Beyond T2 with three-electron density matrices: aniline (C₆H₇N), (6e, 6o)

The model geometry is Cs, with these bond lengths in Å: C1–N 1.38; C1–C2, C1–C6 1.40; C2–C3, C5–C6 1.38; C3–C4, C4–C5 1.39; N–H1, N–H2 1.01; C2–H3, C6–H7 1.08; C3–H4, C5–H6 1.08; C4–H5 1.08. Angles: C2–C1–N 121°, C3–C2–C1 120°, C4–C3–C2 120°, H1–N–C1 116°, H3–C2–C1 119°, H4–C3–C2 120°. Dihedrals: C3–C2–C1–N 176°, C4–C3–C2–C1 0°, C2–C1–N–H1 161°, H3–C2–C1–N −3°, H4–C3–C2–C1 180°, H5–C4–C3–C2 180°, C6–C1–N–H1 about 6°. H is the Coulomb Hamiltonian of 6 electrons in the 6 natural orbitals of a ¹A′ CASSCF/6-31G solution, with 22 inner orbitals (14 a′, 8 a″) kept full. This finite model is defined by its integrals in double precision, and its lower bounds say nothing about the continuum.

Orbitals (Cs labels; main atomic weights):
1 (a′): π(C–C); C2/C6 2p 37%, C3/C5 2p 34%
2 (a″): π(C2–C3, C5–C6); C2/C6 2p 51%, C3/C5 2p 49%
3 (a′): π(C–C); C4 2p 36%, C1 2p 24%, C2/C6 2p 19%
4 (a′): π*(C–N, C–C); C4 2p 32%, C1 2p 31%, C3/C5 2p 20%
5 (a″): π*(C2–C3, C5–C6); C3/C5 2p 51%, C2/C6 2p 49%
6 (a′): π*(C–C); C2/C6 2p 34%, C3/C5 2p 30%, C1 2p 19%

The determinant Φ with occupations |222000⟩ lies at −285.5947 hartree. E is H's lowest singlet eigenvalue, in millihartree (mEh) from there, and −E will be called the correlation energy. How much of the gap that the two-electron conditions leave do the four three-electron conditions close, and which of them matter?

Energy bounds are rounded outwards (lower ones down, upper ones up). The gaps and percentages that follow come from the printed numbers, except the last sentence's shares, which are rounded to add up to 100%.

⟨H⟩ is linear in the one- and two-electron density matrices (the moments), so its minimum under conditions that every state obeys is a lower bound, here certified in interval arithmetic. The minimizing moments are called the optimum. With annihilators a, occupations n = a†a and their total N, ⟨B†B⟩ ≥ 0 for any linear combination B of monomials aa (D), a†a† (Q) or a†a (G). For aaa (T1) or a†aa (T2), the three-electron terms cancel in ⟨B†B + BB†⟩ ≥ 0. The moments are spin-invariant, and obey the sum rules ⟨X(N − 6)⟩ = ⟨XS_z⟩ = 0 for X = 1 or a†a.

Full CI (95 ¹A′ functions) gives a state Ψ with the leading weights |222000⟩ 0.875, |211110⟩ 0.032, |220200⟩ 0.027, |202020⟩ 0.022, |121101⟩ 0.015, |112011⟩ 0.014. Ψ proves E ≤ −77.4359 and is numerically exact, so a lower bound's gap to that is its own slack. With two-electron moments alone:
conditions | E ≥ | gap | gap over −E | seconds
DQG | −90.13 | 12.6941 | 16% | 0.09
DQG+T1 | −80.39 | 2.9541 | 3.8% | 0.2
DQG+T1+T2 | −77.941 | 0.5051 | 0.65% | 0.6

T1 and T2 each ask only that a sum of two squares be positive. With three-electron moments as further unknowns, each square can be held positive alone: ⟨B†B⟩ ≥ 0 for B of type aaa (D3) and a†a†a† (Q3), which add up to T1, and a†aa (E3) and a†a†a (F3), which add up to T2. The sum rules, now also with X = a†a†aa, tie the 20 electron triples to the 15 pairs. The unknowns grow from 204 to 1,579, and the new conditions are matrices of these sizes, by spatial symmetry.
operators | a′ | a″
D3, Q3, spin 1/2 | 36 | 34
D3, Q3, spin 3/2 | 8 | 12
E3, F3, spin 1/2 | 112 | 104
E3, F3, spin 3/2 | 44 | 46

Each line below adds some of them to DQG+T1+T2. An eigenvalue is the least value of a condition's mean square over B with coefficients of norm 1, and the last column has those below −10⁻⁵ of the conditions left out, at the optimum found. That optimum is uncertified. Its three-electron moments do not enter ⟨H⟩ and need not be unique, so one violated inequality can sometimes be mended at no cost, even where the whole condition cannot.
added | E ≥ | gap over −E | share of the DQG+T1+T2 gap closed | seconds | eigenvalues
D3 and Q3 | −77.922 | 0.63% | 3.8% | 4.2 | E3 −0.0020, F3 −0.0020
E3 | −77.5257 | 0.12% | 82% | 5.5 | D3 −0.00003, Q3 −0.00019, F3 −0.00040
F3 | −77.5265 | 0.12% | 82% | 4.6 | D3 −0.00021, Q3 −0.00002, E3 −0.00037
E3 and F3 | −77.4679 | 0.041% | 94% | 5.9 | D3 −0.00001, Q3 −0.00002
all four | −77.4651 | 0.038% | 94% | 8.2 | –

With D3 and Q3, the optimum violates F3, for example on orbitals 1 [π(C–C)], 2 [π(C2–C3, C5–C6)], 4 [π*(C–N, C–C)], 5 [π*(C2–C3, C5–C6)] and 6 [π*(C–C)]. Take B₁ = a†₂↑a†₆↑a₁↓, B₂ = a†₄↑a†₅↑a₄↓ and B₃ = a†₁↑a†₂↑a₆↓.
rounded mean of | Ψ | optimum
B₁†B₁ = n₁↓(1−n₂↑)(1−n₆↑) = n₁↓ − n₁↓n₂↑ − n₁↓n₆↑ + n₁↓n₂↑n₆↑ | 0.04061 | 0.04150
B₂†B₂ = (1−n₄↑)n₄↓(1−n₅↑) | 0.01343 | 0.01379
B₃†B₃ = (1−n₁↑)(1−n₂↑)n₆↓ | 0.00072 | 0.00055
B₁†B₂ = a†₁↓a₆↑a₂↑a†₄↑a†₅↑a₄↓ = −a†₁↓a†₄↑a†₅↑a₆↑a₄↓a₂↑ | −0.00518 | −0.00553
B₁†B₃ = (1−n₂↑)a†₁↑a†₁↓a₆↓a₆↑ | −0.00395 | −0.00423
B₂†B₃ = a†₄↓a₅↑a₄↑a†₁↑a†₂↑a₆↓ = a†₁↑a†₂↑a†₄↓a₆↓a₅↑a₄↑ | −0.00087 | −0.00120
For B = B₁ + B₂ + 7B₃, the last column gives ⟨B†B⟩ = 0.04150 + 0.01379 + 49×0.00055 − 2×0.00553 − 14×0.00423 − 14×0.00120 = −0.00484, against 0.01148 in Ψ. T2 lets this pass, because the optimum's ⟨BB†⟩ is about 45, which makes up for it. Imposing this 3×3 block alone gains next to nothing.

The optima can be compared with Ψ. In this selection, n with no arrow counts both spins, and S is an orbital's spin.
rounded mean of | Ψ | all four | DQG+T1+T2 | DQG
n₁ | 1.956 | 1.956 | 1.955 | 1.945
n₂ | 1.898 | 1.898 | 1.896 | 1.887
n₃ | 1.886 | 1.886 | 1.884 | 1.876
n₄ | 0.113 | 0.113 | 0.115 | 0.122
n₅ | 0.105 | 0.105 | 0.107 | 0.115
n₆ | 0.043 | 0.043 | 0.043 | 0.054
a†₄↑a†₄↓a₃↓a₃↑ | −0.164 | −0.164 | −0.164 | −0.161
a†₅↑a†₅↓a₂↓a₂↑ | −0.150 | −0.150 | −0.151 | −0.152
a†₆↑a†₆↓a₁↓a₁↑ | −0.047 | −0.047 | −0.046 | −0.019
S₃·S₅ | −0.023 | −0.023 | −0.024 | −0.028
S₂·S₄ | −0.023 | −0.023 | −0.023 | −0.028

So −77.4651 ≤ E ≤ −77.4359. The three-electron conditions divide the gap by about 0.5051/0.0292 = 17, for 14 times the run time. What is left is the sum of the certificate's squares in Ψ. In the one found, before rounding, F3 holds 46%, E3 holds 44%, Q3 holds 5% and D3 holds 5%.